The monomer–dimer gas on a three-dimensional net with coordination 4 and 6

The infinite net has sites A, B and C in each cell (r₁,r₂,r₃). The bonds are A–A(0,1,0), A–B, A–C(−1,0,0), B–B(0,0,1), B–C, C–C(0,1,0), C–C(0,0,1) and their translates, where a bare letter means cell 0. Dimers cover bonds, no two sharing a site, with activity z = 1. Bound the pressure p = lim (ln Z)/N per site.

Bounds are rounded outwards (lower ones down, upper ones up). Gaps and percentages come from the printed numbers.

By Heilmann–Lieb the matching polynomial's roots are real, with squares x ≤ 4(6 − 1) = 20. So p is the mean of g(x) = ½ ln(1 + x), whose derivatives alternate in sign. By Godsil, ⟨xᵏ⟩ counts closed walks of length 2k on the tree of self-avoiding paths.

From A or B, the paths of 1, 2, … steps number 4, 14, 56, 224, 874, and the closed walks of 2, 4, … steps 4, 4² + 3×3 + 5 = 30, 4³ + 2×4×14 + 3×3² + 5² + 56 = 284, then 3084 and 36718.
From C, the paths of 1, 2, … steps number 6, 26, 102, 374, 1386, and the closed walks of 2, 4, … steps 6, 6² + 2×3 + 4×5 = 62, 6³ + 2×6×26 + 2×3² + 4×5² + 102 = 748, then 9722 and 132088.
With three rings of 4 bonds per cell, the mean first departs from that on the tree of all non-reversing paths at k = 4: 15914/3 − 8×3/3 = 15890/3.

For k = 0, 1, …, the moments mₖ = ⟨xᵏ⟩ begin 1, 14/3, 122/3, 1316/3, 15890/3, 68508, 2781308/3, 12945912. The means of (20 − x)xᵏ begin 46/3, 158/3, 1124/3, 10430/3, 112276/3, 1329172/3.

A Gauss, Radau or Lobatto rule replaces the spectrum by a few weighted nodes with the same moments up to order K, fixing none, one or both ends of x's range as nodes. The others are the roots of a polynomial that is orthogonal under the weight which vanishes at those ends. The rule integrates a Hermite interpolant of g, whose remainder has one sign, so rules with a node at 0 give lower bounds and the others upper bounds.
K = 1: Lobatto gives (23/30) g(0) + (7/30) g(20), so p ≥ 0.355.
   Gauss gives g(14/3), so p ≤ 0.868.
K = 2: Radau gives (85/183) g(0) + (98/183) g(61/7), so p ≥ 0.608.
   Radau gives 0.92563 g(79/23) + (85/1143) g(20) ≈ 0.6894 + 0.1132, so p ≤ 0.803.
K = 3: Lobatto gives 0.3965 g(0) + 0.5745 g(562/79) + (59/2036) g(20) ≈ 0 + 0.601 + 0.044, so p ≥ 0.645.
   Gauss, from the roots of 17x² − 224x + 354, gives 0.7022 g(1.836) + 0.2978 g(11.34) ≈ 0.3660 + 0.3742, so p ≤ 0.741.
K = 4: Radau, from the roots of 295x² − 5159x + 17227, gives 0.2989 g(0) + 0.5228 g(4.494) + 0.1783 g(12.99) ≈ 0 + 0.445 + 0.235, so p ≥ 0.680.
   Radau, from the roots of 6685x² − 75547x + 96141, gives 0.63231 g(1.4616) + 0.35542 g(9.8393) + 0.012266 g(20) ≈ 0.2848 + 0.4235 + 0.0187, so p ≤ 0.727.
K = 5: Lobatto, from the roots of 96141x² − 1504072x + 4353331, gives 0.2706 g(0) + 0.5003 g(3.834) + 0.2239 g(11.81) + 0.005200 g(20) ≈ 0 + 0.3942 + 0.2855 + 0.0079, so p ≥ 0.687.
   Gauss, from the roots of 46335x³ − 1001030x² + 5218787x − 3971406, gives 0.50017 g(0.91466) + 0.3817 g(6.697) + 0.1181 g(13.99) ≈ 0.1624 + 0.3895 + 0.1599, so p ≤ 0.712.

Gaps are relative to the last row's midpoint, p ≈ 0.702, and some odd K are skipped.
K | p ≥ | p ≤ | gap/p
6 | 0.696 | 0.709 | 1.9%
7 | 0.6977 | 0.7047 | 1.0%
8 | 0.7000 | 0.7038 | 0.54%
10 | 0.7011 | 0.7024 | 0.19%
12 | 0.70152 | 0.70190 | 0.054%
13 | 0.70157 | 0.70179 | 0.031%
These rules and 13 exact moments took 4 s. The Mayer series begins 7/3 − 61/6 + 658/9 − 7945/12 ≈ −596.8, with growing terms. At K = 8, knowing only x ≤ 40 gives p ≤ 0.7043, and having no ceiling p ≤ 0.7047, which multiply the gap by 1.1 and 1.2.

The covered share of the sites is ρ = ⟨zx/(1 + zx)⟩. Its derivatives in x alternate too, and the rules without the top node are Padé approximants. These are the first few.
ρ ≤ 14z/(3 + 14z) ≤ 0.8236
ρ ≥ 98z/(21 + 183z) ≥ 0.4803
ρ ≤ (238z + 1062z²)/(51 + 672z + 1062z²) ≤ 0.7283
ρ ≥ (4130z + 36236z²)/(885 + 15477z + 51681z²) ≥ 0.5932
ρ ≤ (648690z + 8361550z² + 11914218z³)/(139005 + 3003090z + 15656361z² + 11914218z³) ≤ 0.6813
K = 13 gives 0.6495 ≤ ρ ≤ 0.6511. The Bethe approximation, which ignores rings, gives p ≈ 0.70120, and that lies 0.053% of p below the lower bound.